Low levels of a sum of two powers, bounded by tangent power laws

In the continuum in three dimensions, H = −∇² + V(r) (ħ = 1, mass ½), with V(r) = r⁴ + 15√r. A level (n,ℓ) has n radial nodes and angular momentum ℓ. Bound (0,0), (0,1), (1,0), (0,2), (1,1), (2,0), (1,2), (2,1) and (3,0), with errors relative to each level's kinetic energy.

Bounds are rounded outwards (lower ones down, upper ones up). Errors and gaps come from the printed numbers.

Here V′ = 7.5/√r + 4r³ is positive, and V″ = 12r² − 3.75/r^(3/2). If V is a convex function of h(r), each tangent c + a h lies below V and bounds every level from below, by min–max. Concavity gives upper bounds. Any contact radius t is valid. The tables round the best t, and give the tangent's a and c, the level in the potential a h, and the bound that results. Errors are measured from the middle of the node count's intervals, in the last table.

For h = −1/r, rV″ + 2V′ = 11.25/√r + 20r³ is positive, so V is convex in h. Then a = 7.5t^(3/2) + 4t⁵ and c = 22.5√t + 5t⁴. The Coulomb levels give E ≥ c − 0.25a²/N², with N = n + ℓ + 1. This is best where t³V′ = 7.5t^(5/2) + 4t⁶ equals 2N².
level | N | t | a | c | level of a h | lower | error
(0,0) | 1 | 0.57 | 3.468 | 17.515 | −3.007 | 14.50 | 53%
(0,1) | 2 | 0.9 | 8.7656 | 24.626 | −4.802 | 19.82 | 36%
(1,0) | 2 | 0.9 | 8.7656 | 24.626 | −4.802 | 19.82 | 75%
(0,2) | 3 | 1.12 | 15.939 | 31.679 | −7.057 | 24.62 | 28%
(1,1) | 3 | 1.12 | 15.94 | 31.68 | −7.06 | 24.6 | 62%
(2,0) | 3 | 1.12 | 15.94 | 31.68 | −7.06 | 24.6 | 82%
(1,2) | 4 | 1.28 | 24.61 | 38.88 | −9.46 | 29.4 | 54%
(2,1) | 4 | 1.28 | 24.61 | 38.88 | −9.46 | 29.4 | 73%
(3,0) | 4 | 1.28 | 24.61 | 38.88 | −9.46 | 29.4 | 86%

For h = √r, rV″ + V′/2 = 14r³ is positive, so V is convex in h. Then a = 15 + 8t^(7/2) and c = −7t⁴. By scaling, E ≥ c + ε a^(4/5), where ε is a node-count bound for −∇² + √r.
level | ε | t | a | c | level of a h | lower | error
(0,0) | 1.8333 | 0.69 | 17.18304 | −1.58670 | 17.83666 | 16.24 | 11%
(0,1) | 2.3004 | 0.98 | 22.454 | −6.457 | 27.723 | 21.26 | 13%
(1,0) | 2.5506 | 1.12 | 26.895 | −11.015 | 35.512 | 24.49 | 24%
(0,2) | 2.6575 | 1.17 | 28.859 | −13.117 | 39.147 | 26.03 | 13%
(1,1) | 2.8543 | 1.28 | 33.98 | −18.79 | 47.92 | 29.1 | 25%
(2,0) | 3.0511 | 1.37 | 39.08 | −24.66 | 57.28 | 32.6 | 31%
(1,2) | 3.1203 | 1.41 | 41.63 | −27.67 | 61.62 | 33.9 | 25%
(2,1) | 3.2858 | 1.48 | 46.55 | −33.58 | 70.95 | 37.3 | 32%
(3,0) | 3.4521 | 1.56 | 52.934 | −41.46 | 82.62 | 41.1 | 35%

For h = r⁴, rV″ − 3V′ = −26.25/√r is negative, so V is concave in h. Then a = 1.875/t^(7/2) + 1 and c = 13.125√t. By scaling, E ≤ c + ε a^(1/3), where ε is a node-count bound for −∇² + r⁴.
level | ε | t | a | c | level of a h | upper | error
(0,0) | 3.7997 | 0.82 | 4.7554 | 11.885 | 6.390 | 18.28 | 39%
(0,1) | 7.1085 | 1.06 | 2.529 | 13.513 | 9.685 | 23.20 | 18%
(1,0) | 11.645 | 1.27 | 1.81225 | 14.791 | 14.198 | 28.99 | 25%
(0,2) | 10.843 | 1.24 | 1.8831 | 14.615 | 13.390 | 28.01 | 9.9%
(1,1) | 16.033 | 1.41 | 1.563 | 15.59 | 18.61 | 34.2 | 17%
(2,0) | 21.239 | 1.54 | 1.414 | 16.29 | 23.84 | 40.2 | 18%
(1,2) | 20.644 | 1.53 | 1.423 | 16.23 | 23.22 | 39.5 | 12%
(2,1) | 26.351 | 1.64 | 1.332 | 16.808 | 28.993 | 45.9 | 13%
(3,0) | 32.099 | 1.74 | 1.270 | 17.31 | 34.76 | 52.1 | 13%

A validated node count gives the true levels. They are shown with the gap between the best bounds above, the uncertified kinetic energy and mean radius, and the local power 1 + rV″/V′ there:
level | E between | envelope gap | ⟨T⟩ | ⟨r⟩ | power
(0,0) | 16.679 and 16.680 | 50% | 4.08 | 0.682 | 0.93
(0,1) | 22.077 and 22.078 | 31% | 6.33 | 0.945 | 1.57
(1,0) | 26.663 and 26.664 | 49% | 9.15 | 1.05 | 1.86
(0,2) | 27.137 and 27.138 | 22% | 8.85 | 1.14 | 2.10
(1,1) | 32.15 and 32.16 | 42% | 12.2 | 1.19 | 2.23
(2,0) | 37.43 and 37.44 | 49% | 15.6 | 1.25 | 2.38
(1,2) | 37.68 and 37.69 | 37% | 15.3 | 1.31 | 2.52
(2,1) | 43.32 and 43.33 | 45% | 19.1 | 1.35 | 2.61
(3,0) | 49.15 and 49.16 | 48% | 22.9 | 1.40 | 2.72

Of the eight steps between these levels in order of energy, the envelopes prove (0,0) < (0,1), (0,1) < (1,0) and (0,2) < (1,1). Convexity in −1/r itself (Baumgartner–Grosse–Martin) puts (1,0) above (0,1), (1,1) above (0,2), (2,0) above (1,1), (2,1) above (1,2) and (3,0) above (2,1), in fact by 4.6, 5.0, 5.3, 5.6 and 5.8.